Free energy of the hard-core lattice gas on the honeycomb lattice

The infinite honeycomb lattice has sites A and B in each cell (x,y). The bonds are A–B, A–B(−1,0), A–B(0,−1) and their translates, where a bare letter means cell 0. Each site holds n = 0 or 1 particles. The Boltzmann weight has a factor (1 − nᵢnⱼ) for each bond and 10^nᵢ for each site. Z sums these weights on a box of N sites with free boundaries. Bound p = lim (ln Z)/N, which is −βf per site.

Bounds are rounded outwards (lower ones down, upper ones up). Gaps and percentages come from the printed numbers, unless stated otherwise.

Give the states 0, 1 independent probabilities (1, 0) on A; (1/10, 9/10) on B, which breaks no exclusion. By Gibbs–Bogoliubov, p is at least any state's entropy plus its mean log weight, here 0.16254 + (9/20) ln 10, so p ≥ 1.1987.

Order the sites by y, then x, then letter, and write the weight as a product of one factor W per site, which depends on that site and on a few earlier ones, its shield. Summing over the last site turns its W into a number R(shield), and so on backwards, so each site multiplies Z by between min R and max R. Moving a positive factor from some sites in one W to their translates in another leaves p unchanged, and can make R more even. Each site is numbered 0, and its shield 1, 2, … is the first k of its list, but always includes those before the semicolon, with which it interacts.
A: B(−1,0), B(0,−1); B(1,−1), B(2,−1), B(3,−1), B(−2,0), B(4,−1), B(−3,0), B(5,−1), B(−4,0), B(6,−1)
B: A; B(1,−1), B(−1,0), B(2,−1), B(3,−1), B(−2,0), B(4,−1), B(−3,0), B(5,−1), B(−4,0), B(6,−1)
States that break an exclusion within the shield cannot occur, and are left out.

With nothing moved, only the sites that interact with site 0 matter.
A: W = (1 − n₀n₁)(1 − n₀n₂) · 10^n₀, so R(00) = 1 + 10 = 11, R(01) = R(10) = R(11) = 1.
B: W = (1 − n₀n₁) · 10^n₀, so R(0) = 1 + 10 = 11, R(1) = 1.
Hence 1 × 1 ≤ e^(2p) ≤ 11 × 11, and 0.000 ≤ p ≤ 2.398.

At k = 1, move factors from 1 of B to 0 of A.
A: W = (1 − n₀n₁)(1 − n₀n₂) · 10^n₀ · (1/11)^n₀, so R(00) = 1 + 10/11 = 21/11, R(01) = R(10) = R(11) = 1.
B: W = (1 − n₀n₁) · 10^n₀ · 11^n₁, and R = 1 + 10 = 11 always.
Hence 1 × 11 ≤ e^(2p) ≤ 21/11 × 11, and 1.198 ≤ p ≤ 1.523.

At k = 2, move factors from 1 of A to 0 of B; 2 of A to 0 of B; 1 of B to 0 of A; 2 of B to 0 of B and 1,2 of A to 0,2 of B.
A: W = (1 − n₀n₁)(1 − n₀n₂) · 10^n₀ · (9/2)^(n₁ − n₁n₂ + n₂) · (5/14)^n₀, so R(00) = 1 + 25/7 = 32/7, R(01) = R(10) = R(11) = 9/2.
B: W = (1 − n₀n₁) · 10^n₀ · (2/9)^(2n₀ − n₀n₂) · (14/5)^n₁ · (8/5)^(n₀ − n₂), so R(00) = 1 + 64/81 = 145/81, R(01) = 5/8 + 20/9 = 205/72, R(10) = 14/5, R(11) = 7/4.
Hence 9/2 × 7/4 ≤ e^(2p) ≤ 32/7 × 205/72, and 1.031 ≤ p ≤ 1.284.

At k = 3, move factors from 1 of A to 0 of B; 2 of A to 0 of B; 1 of B to 0 of A; 2 of B to 0 of B; 1,2 of A to 0,2 of B and 1,2 of B to 0,3 of A.
A: W = (1 − n₀n₁)(1 − n₀n₂) · 10^n₀ · 2^(n₁ − n₁n₂ + n₂) · (2/11)^n₀ · (5/9)^(n₀n₃), so R(000) = 1 + 20/11 = 31/11, R(001) = 1 + 100/99 = 199/99, and otherwise R = 2.
B: With the exclusion already obeyed on 1–3, W = (1 − n₀n₁) · 10^n₀ · (1/2)^(2n₀ − n₀n₂) · (11/2)^n₁ · (9/5)^(n₀ + n₁n₂ − n₂), so R(010) = R(011) = 5/9 + 5 = 50/9, and otherwise R = 11/2.
Hence 2 × 11/2 ≤ e^(2p) ≤ 31/11 × 50/9, and 1.198 ≤ p ≤ 1.376.

Next, arbitrary moved factors are optimized for each side separately, the lower one by a local search. The upper bound is then the Markov entropy decomposition, which replaces the entropy per site by that of a site given its shield. Gaps are relative to Δ ≈ 1.21, the midpoint of the best bounds.
k | shield states | p ≥ | p ≤ | gap/Δ | time
1 | 6 | 1.198 | 1.309 | 9.2% | 0.2 s
2 | 8 | 1.203 | 1.236 | 2.7% | 0.2 s
3 | 14 | 1.204 | 1.236 | 2.6% | 0.2 s
4 | 28 | 1.204 | 1.219 | 1.2% | 0.3 s
5 | 56 | 1.204 | 1.217 | 1.1% | 0.3 s
7 | 224 | 1.2047 | 1.2101 | 0.45% | 0.5 s
9 | 896 | 1.2047 | 1.2078 | 0.26% | 2 s
11 | 3,584 | 1.2048 | 1.2067 | 0.16% | 66 s

Adding B(1,−1) for B at k = 2 divides the gap by 3.4, while adding B(1,−1) for A and B(−1,0) for B at k = 3 removes 3.0% of it. The table's lower bounds first beat the product state's at k = 2. The Bethe approximation, 1.2040, lies 0.066% of Δ below the best lower bound. At k = 7, the upper bound is 2.398 with nothing moved, 1.3088 with one-site factors, 1.2253 with pairs, 1.2113 with triples, 1.2102 with four-site factors and 1.2101 with all. Leaving one site that doesn't interact with site 0 out of a k = 7 shield raises the unrounded upper bound by these shares of Δ: for A, B(1,−1) 1.7%, B(2,−1) 0.39%, B(3,−1) 0.023%, B(−2,0) 0.19%, B(4,−1) 0.0038%; for B, B(1,−1) 5.7%, B(−1,0) 0.75%, B(2,−1) 1.5%, B(3,−1) 0.66%, B(−2,0) 0.52%, B(4,−1) 0.16%.

The local distribution that attains the k = 11 upper bound has, uncertified, ⟨nᵢ⟩ = 0.436, against 0.450 in the product state. With the weight 10^(nᵢ) changed to w^(nᵢ), w = 100/11 gives p ≤ 1.1655 and w = 11 gives p ≤ 1.2487. As p is convex in ln w, with slope ⟨nᵢ⟩, chords to p ≥ 1.2048 prove 0.412 ≤ ⟨nᵢ⟩ ≤ 0.461, averaged over sites. For the entropy s = p − ⟨nᵢ⟩ ln(10) that means 0.14 ≤ s ≤ 0.26, out of ln 2 = 0.693.